The one-dimensional exponential model of H₄²⁺

Two electrons on a continuous line repel by w(r) = exp(−r/2), in atomic units. Fixed nuclei of charges 1, 1, 1 and 1 at x = −4, −1, 2 and 4 attract each with v(x) = −exp(−|x + 4|/2) − exp(−|x + 1|/2) − exp(−|x − 2|/2) − exp(−|x − 4|/2). E is the lowest singlet. Nuclear repulsion is not included.

Bounds, including those on v, orbital energies and Onsager's cost, are rounded outwards (lower ones down, upper ones up). Gaps come from the printed numbers.

Cutting the line at ±10 with Neumann conditions can only lower E, and v ≥ −0.074 outside. With one or two electrons out there, their repulsion dropped and the rest bounded as below, the energy is at least −1.325 − 0.074 = −1.399 or −2 × 0.074 = −0.148. So a lower bound for |x| < 10 holds on the whole line, up to −1.399.

At the nuclei, v(−4) = −1 − exp(−1.5) − exp(−3) − exp(−4) = −1.291, v(−1) = −exp(−1.5) − 1 − exp(−1.5) − exp(−2.5) = −1.528, v(2) = −exp(−3) − exp(−1.5) − 1 − exp(−1) = −1.641 and v(4) = −exp(−4) − exp(−2.5) − exp(−1) − 1 = −1.468. Inside the cuts, orbitals 1 to 4 have energies of at least −1.325, −1.141, −0.913, −0.738. Dropping w gives E ≥ −2 × 1.325 = −2.650.

Onsager: w is positive definite, so the two electrons with countercharges 0.2, 0.5, 0.6 and 0.3 at −4, −1, 2 and 4 have energy ≥ 0, self-terms included. In place of their repulsion, v becomes −0.8 exp(−|x + 4|/2) − 0.5 exp(−|x + 1|/2) − 0.4 exp(−|x − 2|/2) − 0.7 exp(−|x − 4|/2), at a cost of ½(2 + 0.2² + 0.5² + 0.6² + 0.3²)w(0) + 0.18w(2) + 0.4w(3) + 0.15w(5) + 0.12w(6) + 0.06w(8) ≤ 1.545. The new levels inside the cuts give E ≥ −2 × 0.701 − 1.545 = −2.947, worse than dropping w.

A preliminary trial state gives E ≤ −2.32. Bazley's inequality w ≥ P[P(w + c)⁻¹P]⁻¹P − c holds for any projection P and shift c > 0. If P keeps the orbital products with energy under the cutoff −2.32 + c, all others stay at or above −2.32, and a finite matrix gives the bound. For the orbitals (1,1) alone, ⟨w⟩ ≈ 0.505 would become 1/1.667 − 0.2 ≈ 0.400 at c = 0.2. The cutoff −2.12 keeps (1,1), (1,2), (1,3) and (2,2), where 1/(w + 0.2) ≈ [[1.667, −0.314, 0.316, −0.433], [−0.314, 1.939, −0.631, 0.434], [0.316, −0.631, 2.601, −0.512], [−0.433, 0.434, −0.512, 2.204]]. From unrounded entries and orbital energies, H becomes [[−2.200, 0.068, −0.042, 0.104], [0.068, −2.083, 0.118, −0.074], [−0.042, 0.118, −2.005, 0.069], [0.104, −0.074, 0.069, −1.977]], which gives −2.326. The best trial state's main configurations in the first eight orbitals have these uncertified weights.
orbitals | energy | in that matrix's lowest state | in the best trial state
(1,1) | −2 × 1.325 = −2.650 | 0.4921 | 0.4817
(1,2) | −1.325 − 1.141 = −2.466 | 0.2363 | 0.2421
(2,2) | −2 × 1.141 = −2.282 | 0.1467 | 0.1460
(1,3) | −1.325 − 0.913 = −2.238 | 0.1248 | 0.1270
(2,3) | −1.141 − 0.913 = −2.054 | left out | 0.0020
(1,4) | −1.325 − 0.738 = −2.063 | left out | 0.0007
(2,4) | −1.141 − 0.738 = −1.879 | left out | 0.0004
all others | – | 0.0001 | 0.0001

Rayleigh–Ritz with walls at ±10 gives upper bounds, and gaps are relative to w's effect, 0.325.
c | cutoff | Neumann states | lower | upper | gap
0.2 | −2.12 | 4 | −2.3254 | −2.3227 | 0.83%
0.7 | −1.62 | 10 | −2.32477 | −2.32452 | 0.077%
1.5 | −0.82 | 30 | −2.324685 | −2.324585 | 0.031%
3 | 0.68 | 82 | −2.324652 | −2.324614 | 0.012%
10 | 7.68 | 318 | −2.3246364 | −2.3246315 | 0.0015%
At the fixed cutoff 0.68, c = 0.15 gives −2.324788, c = 1.5 gives −2.324677, c = 3 gives −2.324652 and c = 3.3 gives only the omitted states' 0.68 − 3.3 = −2.62. Altogether −2.3246364 ≤ E ≤ −2.3246315.

Moving the four nuclei gives:
spacings | nuclear repulsion | that plus E
2, 2, 1 | 1.7828 | [−1.26213, −1.26211]
2.5, 2.5, 1.5 | 1.3016 | [−1.33382, −1.33381]
3, 3, 2 | 0.96432747 | [−1.3603090, −1.3603040]
3.5, 3.5, 2.5 | 0.7227 | [−1.35937, −1.35936]
4.5, 4.5, 3.5 | 0.4159 | [−1.31463, −1.31461]
So along this path the total has a local minimum between (2.5, 2.5, 1.5) and (3.5, 3.5, 2.5).